The magnetization curve of a spin-½ Heisenberg strip with three sites, two squares and seven pentagons per cell

Each cell n ∈ ℤ has spins aₙ, bₙ and cₙ of length ½ (ħ = 1), and

H = H₀ − h Sᶻ_total, with H₀ = Σₙ [aₙ·bₙ + aₙ·cₙ + aₙ·bₙ₊₁ + 2 (bₙ·cₙ₊₁ + cₙ·aₙ₊₂) + cₙ·cₙ₊₁].

Bound M, the ground state's Sᶻ per cell, for h ≥ 0.

Bounds on energies, M and h are rounded outwards (lower ones down, upper ones up). Widths come from the printed bounds.

Let e(h) be the ground-state energy per cell. At h = 3, the translates of

K = 0.25 a₂·b₂ + 0.75 a₃·b₃ + a₂·c₂ + a₂·b₃ + 2 b₁·c₂ + c₁·c₂ + 2 c₁·a₃ − 0.85 aᶻ₂ − 2.15 aᶻ₃ − 1.95 bᶻ₁ − 0.1 bᶻ₂ − 0.95 bᶻ₃ − 1.55 cᶻ₁ − 1.45 cᶻ₂

add up to H. The lowest sectors of K begin at −3.923 for total Sᶻ = −½ (35 states), −4.213 for ½ (35), −4.21603 for 3/2 (21) and −3.941 for 5/2 (7). So e(3) ≥ −4.217.

Below, L ≤ e comes in the same way from clusters of up to ten spins, with the best added operator that cancels between translates. These are separate certificates, which are not printed, and L(3) = −3.708 improves on the bound from K. A matrix-product state with ⟨H₀⟩ ≤ ε and magnetization m (both rounded safely) gives e ≤ U = ε − hm, rounded up. Reversing all spins shows that M ≥ 0 for h > 0. A ground state at h is a trial state at h′, so (h′ − h)M ≤ U(h) − L(h′), and the best h′ on each side gives the last column. A cluster certificate proves M = 1.5 for h > 5.527.

h | ε | m | U | L | proved M
0 | −2.3822 | 0 | −2.3822 | −2.681 | within ±0.40
0.5 | −2.3494 | 0.1271 | −2.4129 | −2.714 | 0 to 0.51
1 | −2.2057 | 0.312 | −2.5177 | −2.812 | 0 to 0.60
1.5 | −1.9912 | 0.5 | −2.7412 | −2.973 | 0.04 to 0.65
2 | −1.9912 | 0.5 | −2.9912 | −3.184 | 0.18 to 0.72
2.5 | −1.709 | 0.6199 | −3.2587 | −3.428 | 0.29 to 0.83
3 | −1.3755 | 0.7414 | −3.5997 | −3.708 | 0.41 to 0.93
3.5 | −0.9603 | 0.869 | −4.0018 | −4.08 | 0.58 to 1.06
4 | −0.4846 | 0.9959 | −4.4682 | −4.529 | 0.77 to 1.20
4.5 | 0.0487 | 1.1214 | −4.9976 | −5.074 | 0.93 to 1.27
5 | 0.648 | 1.2475 | −5.5895 | −5.666 | 1.06 to 1.34
5.5 | 1.6438 | 1.4354 | −6.2509 | −6.2585 | 1.17 to 1.499
6 | 2 | 1.5 | −7 | −7 | 1.5

The trial states stay at m ≈ 1/2 (1/3 of saturation) from h = 1.5 to 2, but with U − L up to 0.2318 there, M is held only loosely. The trial state at h = 1.5 has, averaged over n, ⟨aᶻₙ⟩ = 0.287, ⟨bᶻₙ⟩ = 0.273, ⟨cᶻₙ⟩ = −0.060, ⟨aₙ·bₙ⟩ = −0.007, ⟨aₙ·cₙ⟩ = −0.161, ⟨aₙ·bₙ₊₁⟩ = 0.070, ⟨bₙ·cₙ₊₁⟩ = −0.467, ⟨cₙ·cₙ₊₁⟩ = −0.119 and ⟨cₙ·aₙ₊₂⟩ = −0.420.

At h = 2, the rows 0.5 and 3 give (−2.714 + 2.9912)/1.5 ≤ M ≤ (−2.9912 + 3.708)/1. That interval depends on the cluster (a run of sites in the order a₁, b₁, c₁, a₂, …) as follows.

best of up to three clusters of each length, by the sum of both L | L(0.5) | L(3) | M(2) | width, as a part of saturation | time
a₁…a₃ | −3.75001 | −3.959 | 0 to 0.97 | 65% | 0.2 s
c₁…a₄ | −3.75001 | −3.907 | 0 to 0.92 | 61% | 0.3 s
b₁…a₄ | −2.858 | −3.785 | 0.08 to 0.80 | 48% | 1 s
first table (up to 10 spins) | −2.714 | −3.708 | 0.18 to 0.72 | 36% | 12 s

The rounded table can't prove an exactly flat plateau, but it limits how wide one can be. A state of magnetization M has ⟨H₀⟩ ≥ L + hM for every row of the first table. To be a ground state it must lie at or below every trial energy, which is possible only between the fields listed here for chosen values of M.

M | ⟨H₀⟩ ≥ | lowest h | highest h
0 | −2.681 | 0 | (−1.9912 + 2.681)/0.5 ≤ 1.38
1/2 | −2.178 | (−2.178 + 2.3494)/(0.5 − 0.1271) ≥ 0.45 | (−0.9603 + 2.178)/(0.869 − 0.5) ≤ 3.30
1 | −0.529 | (−0.529 + 0.9603)/(1 − 0.869) ≥ 3.29 | (0.648 + 0.529)/(1.2475 − 1) ≤ 4.76